8 repelling beads joined by 10 springs

Classical beads a to h move in three dimensions. Each of the springs ab, bc, bd, bf, cd, de, ef, eh, fg, fh has the energy r²/2, and each of the 28 pairs of beads adds 1/r, r being their distance. Springs can cross. Enclose the lowest energy E₀.

Bounds are rounded outwards (lower ones down, upper ones up), the best c down, and energies in other dimensions up. Gaps come from the printed bounds.

For any w > 0, 1/r ≥ m(w) − wr²/2 with m = (3/2)w^(1/3), and equality at w = 1/r³. Giving each pair a weight w leaves Σ m(w) plus a quadratic form in the positions, with the matrix Ω = L − L(w), where L is the springs' graph Laplacian and L(w) that of the weights. So Ω ⪰ 0 proves E₀ ≥ Σ m(w).

Equal weights. The degrees are 1, 4, 2, 3, 3, 4, 1, 2, and det(λ − L) = λ(λ − 1)(λ − 3)(λ − 4)(λ⁴ − 12λ³ + 45λ² − 56λ + 20). Its lowest nonzero root, 0.60994, must cover the eigenvalue 8w of L(w), so w = 0.07624 (rounded down) and E₀ ≥ 17.80.

Paths. There are 10, 12, 6 pairs at graph distances D = 1, 2, 3. Try w = c/D³. By Cauchy–Schwarz a pair's r² is at most D times the sum of r² along a shortest path, so it loads each spring there by c/D², shared equally among such paths. The loads, divided by c, are
bf: 1 + 5/4 + (9/2)/9 = 2.75
ab fg: 1 + 3/4 + 3/9 = 2.0833
de: 1 + 3/4 + (3/2)/9 = 1.9167
bc fh: 1 + 2/4 + (3/2)/9 = 1.6667
bd ef: 1 + 2/4 + 1/9 = 1.6111
cd eh: 1 + 1/4 + (1/2)/9 = 1.3056
Loads up to 1 keep Ω ⪰ 0, so c ≈ 0.3636. The unrounded c gives m ≈ 1.0706, 0.5353, 0.3569 and E₀ ≥ 19.27. Testing Ω directly allows c = 0.5257, for 21.79.

Free weights. E is convex in the Gram matrix of the beads, so its minimum in 7 dimensions is easy to find, and its unrounded distances give the best w, here rounded down.
pairs | D | r | w | m
ab fg | 1 | 1.313 | 0.441 | 1.141749
bc fh | 1 | 1.203 | 0.574 | 1.246604
bd ef | 1 | 1.156 | 0.647 | 1.297357
bf | 1 | 1.612 | 0.238 | 0.929573
cd eh | 1 | 1.050 | 0.864 | 1.428661
de | 1 | 1.258 | 0.501 | 1.191344
ac gh | 2 | 1.934 | 0.138 | 0.775147
ad eg | 2 | 2.402 | 0.0721 | 0.624314
af bg | 2 | 2.606 | 0.0565 | 0.575582
be df | 2 | 1.834 | 0.162 | 0.817704
bh cf | 2 | 2.596 | 0.0571 | 0.577613
ce dh | 2 | 2.288 | 0.0835 | 0.655622
ae dg | 3 | 3.118 | 0.0329 | 0.480644
ag | 3 | 3.142 | 0.0322 | 0.477210
ah cg | 3 | 3.749 | 0.0189 | 0.399557
ch | 3 | 3.284 | 0.0282 | 0.456570
Ω has the diagonal 0.208, 1.824, 0.236, 0.638, 0.638, 1.824, 0.208, 0.236, and exact elimination finds only the positive pivots 0.208, 0.325, 0.135, 0.205, 0.113, 0.01, 0.002. So E₀ ≥ 23.0958. Weights of 14 digits (<0.01 s) give 23.103730, and with the best of 150 descents in 3D,
23.103730 ≤ E₀ ≤ 23.103731.

Relative to the upper bound, the gap is 23% with equal weights, 17% with paths, 5.7% with the best c and under 0.0001% with free weights. The relaxed optimum spans 2 dimensions (numerically), with Σx² = 12.4, 5.95 along its principal axes. In a ground state the form ½ Σ Ω_ij x_i·x_j of the 14-digit weights can't exceed their gap, 1×10⁻⁶. Past its lowest 3, the eigenvalues of that Ω exceed 0.041, so the squared distances from a plane sum to at most 5×10⁻⁵. In 1D the best found is 26.332.